The Neumann gap of a polyomino of 15 squares

· · A · · ·
B · C · D E
F G H I J K
L M · N · ·
· O · · · ·

With ∂ψ/∂n = 0 on the boundary of these 15 unit squares, the continuum −∇² has λ₁ = 0. Bound λ₂. Does the Payne–Weinberger bound for convex regions survive?

Bounds are rounded outwards (lower ones down, upper ones up). Widths and ratios come from the printed bounds.

Let m be the mean of ψ on a square. Over adjacent pairs, Σ(m − m′)² ≤ ∫|∇ψ|², and the variance within the squares is at most ∫|∇ψ|²/π². Adding the variances between and within them gives 1/λ₂ ≤ 1/a + 1/π², where a is the gap of the squares' graph Laplacian.

Dropping EK and LM leaves a tree. Join every pair of squares by its path. By Cauchy–Schwarz, 15/a is at most the largest total length of the paths through one link.

link | smaller side | sizes | each side's summed distances to it | total length
HI | DEIJKN | 6, 9 | 9, 17 | 6×9 + 9×9 + 6×17 = 237
GH | BFGLMO | 6, 9 | 8, 18 | 6×9 + 9×8 + 6×18 = 234
IJ | DEJK | 4, 11 | 4, 27 | 4×11 + 11×4 + 4×27 = 196
FG | BFL | 3, 12 | 2, 30 | 3×12 + 12×2 + 3×30 = 150
DJ | DE | 2, 13 | 1, 39 | 2×13 + 13×1 + 2×39 = 117
GM | MO | 2, 13 | 1, 32 | 2×13 + 13×1 + 2×32 = 103
CH | AC | 2, 13 | 1, 29 | 2×13 + 13×1 + 2×29 = 97
DE | E | 1, 14 | 0, 52 | 14 + 52 = 66
MO | O | 1, 14 | 0, 45 | 14 + 45 = 59
BF | B | 1, 14 | 0, 43 | 14 + 43 = 57
FL | L | 1, 14 | 0, 43 | 14 + 43 = 57
AC | A | 1, 14 | 0, 42 | 14 + 42 = 56
JK | K | 1, 14 | 0, 41 | 14 + 41 = 55
IN | N | 1, 14 | 0, 34 | 14 + 34 = 48

So a ≥ 5/79 and λ₂ ≥ 0.0628. The full Laplacian has the diagonal (1, 1, 2, 2, 2, 3, 3, 3, 3, 3, 2, 2, 3, 1, 1). With 0.104 taken off it, the pivots are 0.896, 0.896, 0.780, 1.90, 1.37, 1.78, 2.33, 1.19, 2.05, 1.68, 0.022, 0.815, −3.29, 3.61, 0.0072. Only M's is negative, so a > 0.104 and λ₂ ≥ 0.102. From above, try a bilinear ψ with these corner values:

  ·   ·  −2  −2   ·   ·   ·
−14 −14  −2  −2  17  17  18
−14 −12  −4   1  13  17  18
−13 −12  −8   5  10  16  18
−13 −13 −13   8   7   ·   ·
  · −14 −14   ·   ·   ·   ·

Summed from A to O, ∫|∇ψ|² = (0 + 16 + 64 + 64 + 6 + 16 + 256 + 550 + 484 + 178 + 16 + 4 + 94 + 60 + 6)/6 = 907/3, ∫ψ² = (144 + 6568 + 136 + 9244 + 11028 + 5860 + 3040 + 340 + 2122 + 7144 + 10720 + 5854 + 4804 + 2046 + 6564)/36 = 37807/18 and ∫ψ = 5/4. Without its mean, ψ gives λ₂ ≤ 0.144. On triangles of diameter h, Crouzeix–Raviart elements with Liu's correction, and conforming linear ones, give these lower and upper bounds:

h | edges | lower | upper | width/upper | time
1 | 104 | 0.110 | 0.151 | 27% | 9 ms
1/2 | 388 | 0.121 | 0.139 | 13% | 20 ms
1/4 | 1496 | 0.1264 | 0.1331 | 5.0% | 30 ms
1/8 | 5872 | 0.1284 | 0.1311 | 2.1% | 0.3 s (also bounding λ₃ to λ₆)

The farthest corners are 6 apart across and 3 in height. For a convex region, Payne and Weinberger would give λ₂ ≥ π²/45 = 0.219. Here that is false: it is 1.67 times the upper bound 0.1311, and the bilinear trial state already refutes it.